Casimir bounds for Cr₄Cu₃ as a polyhedron of 2 triangles and 4 quadrilaterals

Sites 1, 6, 7 are Cu²⁺ (s = 1/2); sites 2, 3, 4, 5 are Cr³⁺ (s = 3/2). H = Σ J Sᵢ·Sⱼ over 11 bonds (model values, cm⁻¹):
J = 100 on 1–6, 6–7
J = 10 on 2–3, 4–5
J = −10 on 1–2, 1–4, 2–6, 3–7, 5–6, 5–7
J = 4 on 3–4
Bound E₀, the lowest of its 2048 energies, by splitting H into solvable pieces.

Bounds are rounded outwards (lower ones down, upper ones up). Gaps, the slack and its shares come from the printed numbers.

If H is a sum of pieces, E₀ is at least the sum of their lowest eigenvalues. S(A) sums the spins on the sites A, so S(A)² = Σ s(s+1) + 2Σ Sᵢ·Sⱼ. Two such spins of sizes a and b, coupled to c (written a ⊗ b → c), have S(A)·S(B) = [c(c+1) − a(a+1) − b(b+1)]/2. Images are under (1 7)(2 5)(3 4).

Minimizing each bond, E₀ ≥ −6×10×(1/2)×(3/2) − 2×100×(1/2)×(1/2 + 1) − 2×10×(3/2)×(3/2 + 1) − 4×(3/2)×(3/2 + 1) = −285. That would need S₃·S(2,4) = −2×3.75 = −7.5, below its minimum −6.

A star is a site with some of its neighbours. A linear program shares the couplings among stars:
  2 S₃·S(2,4) ≥ −2×(3/2)×(3 + 1) = −12; likewise S₄·S(3,5)
  100 S₆·S(1,7) ≥ −100×(1/2)×(1 + 1) = −100
  −10 S₁·S₂ ≥ −10×(1/2)×(3/2) = −7.5; likewise S₅·S₇
  −10 S₁·S₄ ≥ −10×(1/2)×(3/2) = −7.5; likewise S₃·S₇
  8 S₂·S₃ ≥ −8×(3/2)×(3/2 + 1) = −30; likewise S₄·S₅
  −10 S₂·S₆ ≥ −10×(3/2)×(1/2) = −7.5; likewise S₅·S₆
Pairs in several pieces get their full J: 8 + 2 = 10 on 2–3; 2×2 = 4 on 3–4 (and pairs equivalent by symmetry). So E₀ ≥ −2×12 − 100 − 2×7.5 − 2×7.5 − 2×30 − 2×7.5 = −229. Triangles such as S(1,2,6)² gain nothing. Bicliques such as S(1,3)·S(2,4) gain nothing.

S(A)², S(B)² and S(A)·S(B) commute, so mixed pieces are solvable too, bonded or not:
  −2 S(1,6)·S(2,3) + S(2,3)² is least at 1 ⊗ 1 → 2: −2×1 + 2 = 0 [2 images]
  1.4 S₃·S(2,4,6) + 0.3 S(2,4,6)² is least at 3/2 ⊗ 7/2 → 2: 1.4×(−6.75) + 0.3×15.75 = −4.725 [2 images]
  −0.2 S₁·S(2,3) + 0.3 S(2,3)² is least at 1/2 ⊗ 0 → 1/2: −0.2×0 + 0.3×0 = 0 [2 images]
  −8.8 S₁·S(4,7) + 1.1 S(4,7)² is least at 1/2 ⊗ 2 → 5/2: −8.8×1 + 1.1×6 = −2.2 [2 images]
  −8.6 S₂·S(1,6) + 6.5 S(1,6)² is least at 3/2 ⊗ 0 → 3/2: −8.6×0 + 6.5×0 = 0 [2 images]
  0.6 S₃·S(4,5) + 3 S(4,5)² is least at 3/2 ⊗ 0 → 3/2: 0.6×0 + 3×0 = 0 [2 images]
  −1.2 S₃·S(5,7) + 0.4 S(5,7)² is least at 3/2 ⊗ 2 → 7/2: −1.2×3 + 0.4×6 = −1.2 [2 images]
  87 S₆·S(1,7) + 8.8 S(1,7)² is least at 1/2 ⊗ 1 → 1/2: 87×(−1) + 8.8×2 = −69.4
Pairs in several pieces get their full J: 0.8 − 0.2 − 2 − 8.6 = −10 on 1–2; 2.2 − 0.2 − 2 = 0 on 1–3; −1.2 − 8.8 = −10 on 1–4; 87 + 13 = 100 on 1–6; 17.6 − 2×8.8 = 0 on 1–7; 6 + 2 + 1.4 + 0.6 = 10 on 2–3; 2×0.6 − 1.2 = 0 on 2–4; 0.6 − 2 − 8.6 = −10 on 2–6; 2×1.4 + 2×0.6 = 4 on 3–4; 1.4 + 0.6 − 2 = 0 on 3–6 (and pairs equivalent by symmetry). Subtract the squares' s(s+1) terms, 47.2×0.75 + 21.4×3.75 = 115.65. So E₀ ≥ −2×4.725 − 2×2.2 − 2×1.2 − 69.4 − 115.65 = −201.3.

Any state's mean energy bounds E₀ from above. A collinear state with 2, 4, 6 down frustrates 1–2, 1–4, 5–6 and gives −2×25 − 2×22.5 − 9 − 3×7.5 + 3×7.5 = −104. In a coupled state Sᵢ acts as gᵢS(A) (projection theorem), with g = 1 at first. Joining A to B adds the energy K times the product S(A)·S(B), where K = Σ J gᵢgⱼ over the bonds between them:
  Align S(1,7) to 1: g = 1/2.
  S₄ with S₅, 3/2 ⊗ 3/2 → 0: product (0 − 3.75 − 3.75)/2 = −3.75, K = 10, energy −37.5.
  S₂ with S₃, 3/2 ⊗ 3/2 → 0: product (0 − 3.75 − 3.75)/2 = −3.75, K = 10, energy −37.5.
  S(1,7) with S₆, 1 ⊗ 1/2 → 1/2: product (0.75 − 2 − 0.75)/2 = −1, K = 2×100×(1/2) = 100, energy −100.
So E₀ ≤ −2×37.5 − 100 = −175, with S = 1/2 carried by S(1,6,7).

method | certified E₀ | relative gap to −182.77
11 bonds | ≥ −285.00 | 56%
+ 35 stars | ≥ −229.00 | 25%
+ 2 triangles | ≥ −229.00 | 25%
+ 4 bicliques | ≥ −229.00 | 25%
15 pieces as above | ≥ −201.30 | 10%
best mixed pieces found (0.1 s) | ≥ −201.13 | 10%
SDP, ⟨O†O⟩ ≥ 0 for O linear in the spins (12 moments, <0.1 s) | ≥ −260.78 | 43%
SDP, O quadratic (103 moments, <0.1 s) | ≥ −183.84 | 0.59%
collinear | ≤ −104.00 | 43%
coupled | ≤ −175.00 | 4.3%
diagonalization (blocks ≤ 78, <0.1 s) | −182.78 to −182.77 | 0

Uncertified ⟨Sᵢ·Sⱼ⟩, averaged over images, in the ground state (coupled state in brackets): 0.03 (0.00) on 1–2, 0.28 (0.00) on 1–4, −0.48 (−0.50) on 1–6, −3.58 (−3.75) on 2–3, 0.10 (0.00) on 2–6, −1.59 (0.00) on 3–4. The last split's slack, −182.77 + 201.3 = 18.53, divides among its pieces by how far their means in that state (from unrounded correlations) exceed their minima:
piece | mean | minimum | share with images
−8.8 S₁·S(4,7) + 1.1 S(4,7)² | 0.5 | −2.2 | 29%
−8.6 S₂·S(1,6) + 6.5 S(1,6)² | 2.33 | 0 | 25%
87 S₆·S(1,7) + 8.8 S(1,7)² | −67.04 | −69.4 | 13%
0.6 S₃·S(4,5) + 3 S(4,5)² | 0.97 | 0 | 10%
−1.2 S₃·S(5,7) + 0.4 S(5,7)² | −0.25 | −1.2 | 10%
1.4 S₃·S(2,4,6) + 0.3 S(2,4,6)² | −4.06 | −4.725 | 7%
−2 S(1,6)·S(2,3) + S(2,3)² | 0.37 | 0 | 4%
−0.2 S₁·S(2,3) + 0.3 S(2,3)² | 0.10 | 0 | 1%
Rounding makes the shares total 99%.

Diagonalization finds S = 1/2 for the ground state. It puts other total spins, led by 3/2, above −177.51, so at least 5.26 cm⁻¹ higher.